Moment bounds for a linear bridge between formally t₂g¹ and t₂g⁴ ions

The cluster has eight orbitals and nine electrons, with model parameters in eV:
- ion A: orbitals xz, yz and xy at ε = −1; U = 8, J = 1
- ligand L: orbitals x and y at ε = −8; U = 4, J = 0.8
- ion B: orbitals xz, yz and xy at ε = −20, with xy raised by 1; U = 8, J = 1
Each atom has Σ εᵢnᵢ + U Σ nᵢ↑nᵢ↓, plus Kanamori's (U − 5J/2)nᵢnⱼ − 2J Sᵢ·Sⱼ + J(c†ᵢ↑c†ᵢ↓cⱼ↓cⱼ↑ + h.c.) for each pair of its orbitals. The hopping −t Σσ (c†ᵢσ cⱼσ + h.c.) has t = 0.5 for A(xz)–L(x), A(yz)–L(y), B(xz)–L(x) and B(yz)–L(y).

E(S) is this finite model's lowest energy with total spin S, measured from −61 eV, the rounded minimum without hopping. Do high-degree operators on single atoms or bilinears between atoms give the better lower bound?

Bounds are rounded outwards (lower ones down, upper ones up). Gaps and percentages come from the printed numbers, and those marked ≤ are rounded up.

Writing n(s) for n electrons with spin s, the interacting atoms have these lowest energies at and near their fillings:
- A: 0(0) at 0; 1(1/2) at −1; 2(0) at 5; 2(1) at 3
- L: 2(0) at −12.8; 2(1) at −14.4; 3(1/2) at −16; 4(0) at −16
- B: 3(1/2) at −41.414; 3(3/2) at −44; 4(0) at −42.562; 4(1) at −44; 5(1/2) at −39

Without hopping, a lowest state has 1(1/2) on A, 4(0) on L and 4(1) on B, at −1 − 16 − 44. With it, numerical eigenvectors give E(1/2) ≤ −0.27110, E(3/2) ≤ −0.27141, E(5/2) ≤ 3.2049 and E(7/2) ≤ 12.8455. For certified lower bounds we minimize ⟨H⟩ over symmetric moments that make ⟨X†Y⟩ positive semidefinite for X and Y in one list for the whole cluster, in a state annihilated by Σnᵢ − 9 and by the total Sᶻ − S and S⁺. The list always has 1, c, c† and the bilinears within each atom.

One route adds the bilinears between atoms, which gives the D, Q and G conditions. The other makes each interacting atom's density matrix positive, and adds the spin-½ parts of its cubic operators c†cc and quintic ones c†c†ccc, with adjoints, in which just one orbital, a hopping one, appears an odd number of times. For example, with A's orbitals numbered in order, the commutator of c₁↑ with that atom's energy is −c₁↑ + 8n₁↓c₁↑ + 5n₂↑c₁↑ + 6n₂↓c₁↑ − S⁻₂c₁↓ + c†₁↓c₂↓c₂↑ + 5n₃↑c₁↑ + 6n₃↓c₁↑ − S⁻₃c₁↓ + c†₁↓c₃↓c₃↑. Spin dressing adds Sᶻc↑ + S⁻c↓, with an ion's spin and another atom's hopping electron.

constraints | moments for each S | seconds | E(1/2) ≥ | E(3/2) ≥ | gap/|E(3/2)|
atomic density matrices | 235, 235 | 0.3 | −0.439 | −0.3284 | 21%
those + cubic | 517, 517 | 0.8 | −0.2964 | −0.2875 | 5.9%
those + cubic + quintic | 2659, 2659 | 32 | −0.2919 | −0.2857 | 5.3%
DQG | 366, 366 | 1.2 | −0.2873 | −0.27170 | 0.11%
DQG + atomic density matrices | 445, 445 | 1.4 | −0.2736 | −0.27170 | 0.11%
both routes | 2797, 2797 | 32 | −0.2722 | −0.27166 | 0.092%
both + spin dressing | 3209, 3209 | 57 | −0.27205 | −0.27166 | 0.092%

For the quartet, which hopping takes down to −0.271 eV, DQG ends within 0.29 meV, while the atomic route leaves 14.29 meV. The trial states put the doublet 0.31 meV above the quartet, but the best bracket on E(1/2) is 0.95 meV wide, so the table doesn't prove that order. These are some uncertified optimal moments for S = 3/2, each rounded on its own, where a hop is Σσ (c†c + h.c.).

mean of | first row | with cubic | DQG | last row | trial state, symmetrized
electrons in A(xz) | 0.052 | 0.033 | 0.025 | 0.025 | 0.024
electrons in A(xy) | 0.981 | 0.998 | 1.000 | 1.000 | 1.000
electrons in L(x) | 1.958 | 1.967 | 1.971 | 1.971 | 1.971
electrons in B(xz) | 1.500 | 1.501 | 1.504 | 1.504 | 1.504
electrons in B(xy) | 1.000 | 1.000 | 1.000 | 1.000 | 1.000
spin squared on A | 0.855 | 0.816 | 0.799 | 0.799 | 0.798
spin squared on B | 1.999 | 1.997 | 1.989 | 1.989 | 1.989
hop A(xz)–L(x) | 0.499 | 0.444 | 0.431 | 0.431 | 0.430
hop L(x)–B(xz) | 0.166 | 0.126 | 0.099 | 0.099 | 0.098
spin product of A and B | 0.459 | 0.487 | 0.501 | 0.501 | 0.502

Scaling every hopping changes the comparison as follows.

S | factor | E(S) ≤ | with cubic | gap | DQG | gap
1/2 | 0.25 | −0.0174 | −0.0186 | 6.9% | −0.0643 | 270%
1/2 | 0.5 | −0.0692 | −0.0742 | 7.2% | −0.1077 | 56%
1/2 | 2 | −1.0106 | −1.149 | 14% | −1.0437 | 3.3%
1/2 | 4 | −3.4069 | −3.991 | 17% | −3.550 | 4.2%
3/2 | 0.25 | −0.017415 | −0.01801 | 3.4% | −0.017418 | ≤0.02%
3/2 | 0.5 | −0.069278 | −0.0721 | 4.1% | −0.069298 | ≤0.03%
3/2 | 2 | −1.0139 | −1.1078 | 9.3% | −1.0175 | 0.36%
3/2 | 4 | −3.4296 | −3.793 | 11% | −3.4556 | 0.76%